Ground-state bootstrap of an anharmonic well in a magnetic field

A spinless particle of unit mass and charge moves in ℝ², with ħ = 1, in a uniform field B = 2 across the plane. H = ½(p − A)² + V, with A = ½B(−y, x) and
  V = 0.5(x² − 1)² + 0.1x + 2y² + 0.5x²y².
Bound the ground energy E₀ on both sides.

Bounds, including those on V and trial energies, are rounded outwards (lower ones down, upper ones up). Widths, growth factors and percentages come from the printed numbers, and keep two significant digits.

Expanded,
  H = 0.5p_x² + 0.5p_y² − xp_y + yp_x + 0.5x⁴ + 0.5x²y² − 0.5x² + 2.5y² + 0.1x + 0.5.
Means are averaged over the symmetry y → −y with complex conjugation. The equations of motion are
  i[H, x] = p_x + y
  i[H, y] = p_y − x
  i[H, p_x] = p_y − 2x³ − xy² + x − 0.1
  i[H, p_y] = −p_x − x²y − 5y
and stationarity gives
  O = y: ⟨p_y⟩ − ⟨x⟩ = 0
  O = p_x: ⟨p_y⟩ − 2⟨x³⟩ − ⟨xy²⟩ + ⟨x⟩ − 0.1 = 0
  O = xy: ⟨xp_y⟩ + ⟨yp_x⟩ − ⟨x²⟩ + ⟨y²⟩ = 0
  O = xp_x: ⟨p_x²⟩ + ⟨xp_y⟩ + ⟨yp_x⟩ − 2⟨x⁴⟩ − ⟨x²y²⟩ + ⟨x²⟩ − 0.1⟨x⟩ = 0
  O = yp_y: ⟨p_y²⟩ − ⟨xp_y⟩ − ⟨yp_x⟩ − ⟨x²y²⟩ − 5⟨y²⟩ = 0
No operator lowers the ground energy, so ⟨O†[H, O]⟩ ≥ 0:
  O = x − iy: −⟨xp_y⟩ + ⟨yp_x⟩ + ⟨x²⟩ + ⟨y²⟩ + 1 ≥ 0
  O = p_x + ip_y: −⟨p_x²⟩ − ⟨p_y²⟩ + 2⟨x³p_y⟩ − ⟨x²yp_x⟩ + ⟨xy²p_y⟩ − ⟨xp_y⟩ − 5⟨yp_x⟩ + 0.1⟨p_y⟩ + 3.5⟨x²⟩ + 0.5⟨y²⟩ + 2 ≥ 0
  O = p_x − ip_y: ⟨p_x²⟩ + ⟨p_y²⟩ − 2⟨x³p_y⟩ + ⟨x²yp_x⟩ − ⟨xy²p_y⟩ + ⟨xp_y⟩ + 5⟨yp_x⟩ − 0.1⟨p_y⟩ + 3.5⟨x²⟩ + 0.5⟨y²⟩ + 2 ≥ 0
  O = p_x − ix: −⟨p_x²⟩ + ⟨xp_y⟩ − ⟨yp_x⟩ − 2⟨x⁴⟩ − ⟨x²y²⟩ + 4⟨x²⟩ + 0.5⟨y²⟩ − 0.1⟨x⟩ ≥ 0
  O = p_y − iy: −⟨p_y²⟩ + ⟨xp_y⟩ − ⟨yp_x⟩ − ⟨x²y²⟩ + 0.5⟨x²⟩ − 5⟨y²⟩ + 3 ≥ 0
Products of x and p are Weyl-ordered.

The lowest Landau level and V ≥ −0.102, which a sum of squares proves, give E₀ ≥ 0.898. With mixed moments, H equals 1.44 + v†Gv, where the positive pivots of G's Gaussian elimination show that it is a sum of squares:
  v = (p_y, ip_x, ixy, x², iy, x, 1), G = [0.5, −0.323, 0.004, 0, −1.08, −0.5, 0; −0.323, 0.5, 0, −0.046, 0.5, 0.458, 0.052; 0.004, 0, 0.5, 0, 0, −0.003, 0.001; 0, −0.046, 0, 0.5, 0.032, 0, −0.533; −1.08, 0.5, 0, 0.032, 2.5, 0.991, −0.036; −0.5, 0.458, −0.003, 0, 0.991, 0.566, 0.002; 0, 0.052, 0.001, −0.533, −0.036, 0.002, 0.598], pivots ≈ 0.50, 0.29, 0.50, 0.49, 0.033, 0.0023, 0.030
So E₀ ≥ 1.44.

By themselves, squares O†O with O above weight 2 add nothing, since their leading terms can't cancel. They count in the rows that impose both ⟨O†O⟩ ≥ 0 and ⟨O†[H, O]⟩ ≥ 0. The weights are 1 for x and y and 2 for each momentum. The table has the least and greatest ⟨H⟩ that the constraints allow, for all O up to a weight, from exactly checked semidefinite duals. The width between them is relative to E₀ − min V ≈ 2.03.

constraints | free moments | lower | upper | width | seconds
squares only | 16 | 1.47 | none | — | 0.05
both, weight 2 | 13 | 1.47 | 2.18 | 0.35 | 0.09
both, weight 3 | 27 | 1.921 | 2.009 | 0.043 | 0.2
both, weight 4 | 43 | 1.931731 | 1.93186 | 6.4×10⁻⁵ | 1
both, weight 5 | 70 | 1.93174757 | 1.93174768 | 5.4×10⁻⁸ | 6

A trial state with 46 oscillator states a mode gives E₀ ≤ 1.93174761. With constraints left out at weight 4, each bound's distance from the opposite end of the best interval, [1.93174757, 1.93174761], grows by the factor in brackets:

restriction | lower | upper
momenta appear in no product | 1.909 (×1400) | 2.13 (×1800)
no product of two momenta | 1.93129 (×28) | 1.9376 (×52)
no O above weight 2 mixes variables | 1.9274 (×260) | 1.969 (×330)
⟨O†[H, O]⟩ ≥ 0 only to weight 3, stationarity kept | 1.9222 (×570) | 2.009 (×690)
⟨O†O⟩ only to weight 3 | 1.93148 (×16) | 1.955 (×210)

With ⟨H⟩ at most the trial state's energy, the constraints bound other means, beside uncertified values.

mean of | certified at weight 4 | an optimum with squares only
L = xp_y − yp_x | [0.17764, 0.17799] | 0.61
x² + y² | [0.73437, 0.73469] | 1.25
x | [−0.16724, −0.16661] | −0.022
x² − y² | [0.34506, 0.34540] | 0.87
(x² + y²)² | [1.01789, 1.01843] | not fixed

The trial states (x + iy)ᵐ exp(−(x² + y²)/4v) have energies
  m = 0: 0.25/v + 0.5 + 2v + 2v² ≤ 2.110 at v = 0.28
  m = 1: 0.5/v − 0.5 + 4v + 6v² ≤ 2.869 at v = 0.26
At B = 0, weight 4 and a trial state put the ground energy in [1.630904, 1.630956], so the diamagnetic shift is in [0.3007915, 0.3008437]. Keeping the zero-field state adds B²⟨x² + y²⟩/8 ≈ 0.402, which is 34% above the shift's upper bound. In other fields, at weight 4:

B | E₀ | ⟨xp_y − yp_x⟩
1 | [1.71076, 1.71121] | [0.0785, 0.0795]
3 | [2.25285, 2.25299] | [0.3188, 0.3195]
4 | [2.63490, 2.63543] | [0.5324, 0.5351]